Building a superpotential for the attractive Hellmann potential, one function at a time

In the continuum in three dimensions, H = −½∇² + V(r) in atomic units, with V(r) = −(1 + 4e^(−0.2r))/r. Bound the lowest level E with ℓ = 3 and with ℓ = 6 by factorizing H. Errors are relative to the binding energy.

Bounds are rounded outwards (lower ones down, upper ones up). Errors come from the printed numbers, unless stated otherwise.

For ℓ = 3 and any φ(r), let A = d/dr − 4/r + φ. On reduced radial functions H = ½A†A + L, where L = V + ½(φ′ + 8φ/r − φ²), so E ≥ inf L (Barta), as A†A ≥ 0. If the solution of Au = 0 has a finite norm and energy, it gives the upper bound ⟨L⟩. Maximizing inf L is a convex problem. Of 27 candidate terms, each step adds the one that does best and can be rounded and proved in interval arithmetic, with near ties going to the shorter formula. A few of the others, picked by rank, are compared with it, using unrounded and uncertified optima. The tables give each step's bounds, L at a few radii, and the time to round and prove the lower bound. Errors are measured from the middle of the node count's interval.

1. Alone, 1/(10 + r) leaves an error of 10%. Using e^(−0.1r) instead would make it 1.6 times as large, and using 1/√r instead would make it 3.0 times as large. With φ = 15/(10 + r), L = −1/r − 4e^(−0.2r)/r + 60/(r(10 + r)) − 120/(10 + r)² ≥ −0.242, tightest at r ≈ 3.6. Here u = r⁴ (10 + r)⁻¹⁵.
2. Adding r/(100 + r²) removes 96% of the error. That gain would be 99% as large with r e^(−0.1r), 96% with r e^(−0.01r²) and under 1% with 1/r. With φ = 12.8/(10 + r) + 4.68r/(100 + r²), L = −1/r − 4e^(−0.2r)/r + 51.2/(r(10 + r)) + 21.06/(100 + r²) − 88.32/(10 + r)² − 59.904r/((10 + r)(100 + r²)) − 15.6312r²/(100 + r²)² ≥ −0.22051, tightest at r ≈ 2.5 and 5.0. Here u = r⁴ (10 + r)^(−12.8) (100 + r²)^(−2.34).
3. Adding r e^(−0.01r²) removes 57% of the error. That gain would be 92% as large with a constant, 9.1% with r e^(−0.1r) and under 1% with 1/r. With φ = 12.84/(10 + r) + 8.3r/(100 + r²) − 0.03685r e^(−0.01r²), φ′ = −12.84/(10 + r)² − 8.3(10 + r)(r − 10)/(100 + r²)² + 0.000737(r² − 50)e^(−0.01r²) and L ≥ −0.22004, tightest at r ≈ 2.9 and 5.7.
4. Adding r e^(−0.5r) removes 65% of the error. That gain would be 99.5% as large with r/√(4 + r²). With φ = 12.5/(10 + r) + 8.68r/(100 + r²) − 0.0379r e^(−0.01r²) + 0.02532r e^(−0.5r), φ′ = −12.5/(10 + r)² − 8.68(10 + r)(r − 10)/(100 + r²)² + 0.000758(r² − 50)e^(−0.01r²) + 0.01266(2 − r)e^(−0.5r) and L ≥ −0.21981, tightest at r ≈ 2.1 and 4.7.
5. Adding 1/(2 + r) removes 88% of the error. That gain would be 65% as large with a constant. With φ = 10/(10 + r) + 9.884r/(100 + r²) − 0.032968r e^(−0.01r²) + 0.0895r e^(−0.5r) + 0.5139/(2 + r), φ′ = −10/(10 + r)² − 9.884(10 + r)(r − 10)/(100 + r²)² + 0.00065936(r² − 50)e^(−0.01r²) + 0.04475(2 − r)e^(−0.5r) − 0.5139/(2 + r)² and L ≥ −0.2197, tightest at r ≈ 1.3, 3.0, 5.4 and 10.

A validated node count gives −0.219685049 < E < −0.219685048.
step | lower | error | upper | error | L(1) | L(2.7) | L(4.1) | L(5.8) | L(9) | time
1 | −0.242 | 10% | −0.2173 | 1.1% | 0.188 | −0.228 | −0.239 | −0.215 | −0.166 | 10 ms
2 | −0.22051 | 0.38% | −0.219653 | 0.015% | −0.1972 | −0.22045 | −0.22026 | −0.22009 | −0.2089 | 40 ms
3 | −0.22004 | 0.16% | −0.2196833 | 0.00080% | −0.1894 | −0.22001 | −0.21988 | −0.22003 | −0.21937 | 80 ms
4 | −0.21981 | 0.057% | −0.21968487 | 0.000081% | −0.21862 | −0.21974 | −0.21977 | −0.21967 | −0.21880 | 0.1 s
5 | −0.2197 | 0.0068% | −0.2196850400 | 3.9×10⁻⁶% | −0.219545 | −0.219697 | −0.219686 | −0.219696 | −0.219624 | 0.2 s

Refitting without one term multiplies the final unrounded error by 22 (1/(10 + r)), 71 (r/(100 + r²)), 15 (r e^(−0.01r²)), 11 (r e^(−0.5r)) and 8.3 (1/(2 + r)). At step 5 the dual optimum (uncertified), the lowest-energy distribution that these terms can't rule out, puts probabilities 0.020, 0.503, 0.460 and 0.017 at r ≈ 1.26, 3.00, 5.57 and 10.4. Its ⟨r⟩ ≈ 4.27 and ⟨V⟩ ≈ −0.794 compare with the true 4.27 and −0.795.

For ℓ = 6, L = V + ½(φ′ + 14φ/r − φ²).

1. Alone, 1/√r leaves an error of 7.1%. Using 1/(10 + r) instead would make it 1.7 times as large, and using 1/r instead would make it 2.2 times as large. With φ = 1/√r, L = 6.75/r^(3/2) − 1.5/r − 4e^(−0.2r)/r ≥ −0.01099, tightest at r ≈ 45. Here u = r⁷ exp(−2√r).
2. Adding 1/(20 + r) removes 98% of the error. That gain would be 82% as large with r e^(−0.05r). With φ = 3.26/√r − 22.126/(20 + r), L = 22.005/r^(3/2) − 6.3138/r − 4e^(−0.2r)/r − 154.882/(r(20 + r)) + 72.13076/(√r (20 + r)) − 233.716938/(20 + r)² ≥ −0.010272, tightest at r ≈ 38 and 68. Here u = r⁷ (20 + r)^(22.126) exp(−6.52√r).
3. Adding r e^(−0.0025r²) removes 70% of the error. That gain would be 93% as large with r e^(−0.05r). With φ = 3.24/√r − 21.9428/(20 + r) − 0.00039r e^(−0.0025r²), φ′ = −1.62/r^(3/2) + 21.9428/(20 + r)² + 0.00000195(r² − 200)e^(−0.0025r²) and L ≥ −0.0102631, tightest at r ≈ 31 and 60.

A validated node count gives −0.0102592091 < E < −0.0102592090.
step | lower | error | upper | error | L(20) | L(38) | L(51) | L(66) | L(90) | time
1 | −0.01099 | 7.1% | −0.00996 | 2.9% | −0.00320 | −0.01071 | −0.01088 | −0.01014 | −0.00876 | 20 ms
2 | −0.010272 | 0.12% | −0.01025903 | 0.0017% | −0.009782 | −0.010271 | −0.010263 | −0.010271 | −0.010220 | 50 ms
3 | −0.0102631 | 0.038% | −0.010259141 | 0.00066% | −0.0101966 | −0.0102624 | −0.0102624 | −0.0102615 | −0.0101936 | 0.1 s

At step 3 the dual optimum (uncertified), the lowest-energy distribution that these terms can't rule out, puts probabilities 0.241, 0.024 and 0.735 at r ≈ 32.1, 41.8 and 57.8. Its ⟨r⟩ ≈ 51.2 and ⟨V⟩ ≈ −0.0208 compare with the true 51.7 and −0.0209.

These factorizations alone put the excitation energy between 0.209421 and 0.209441.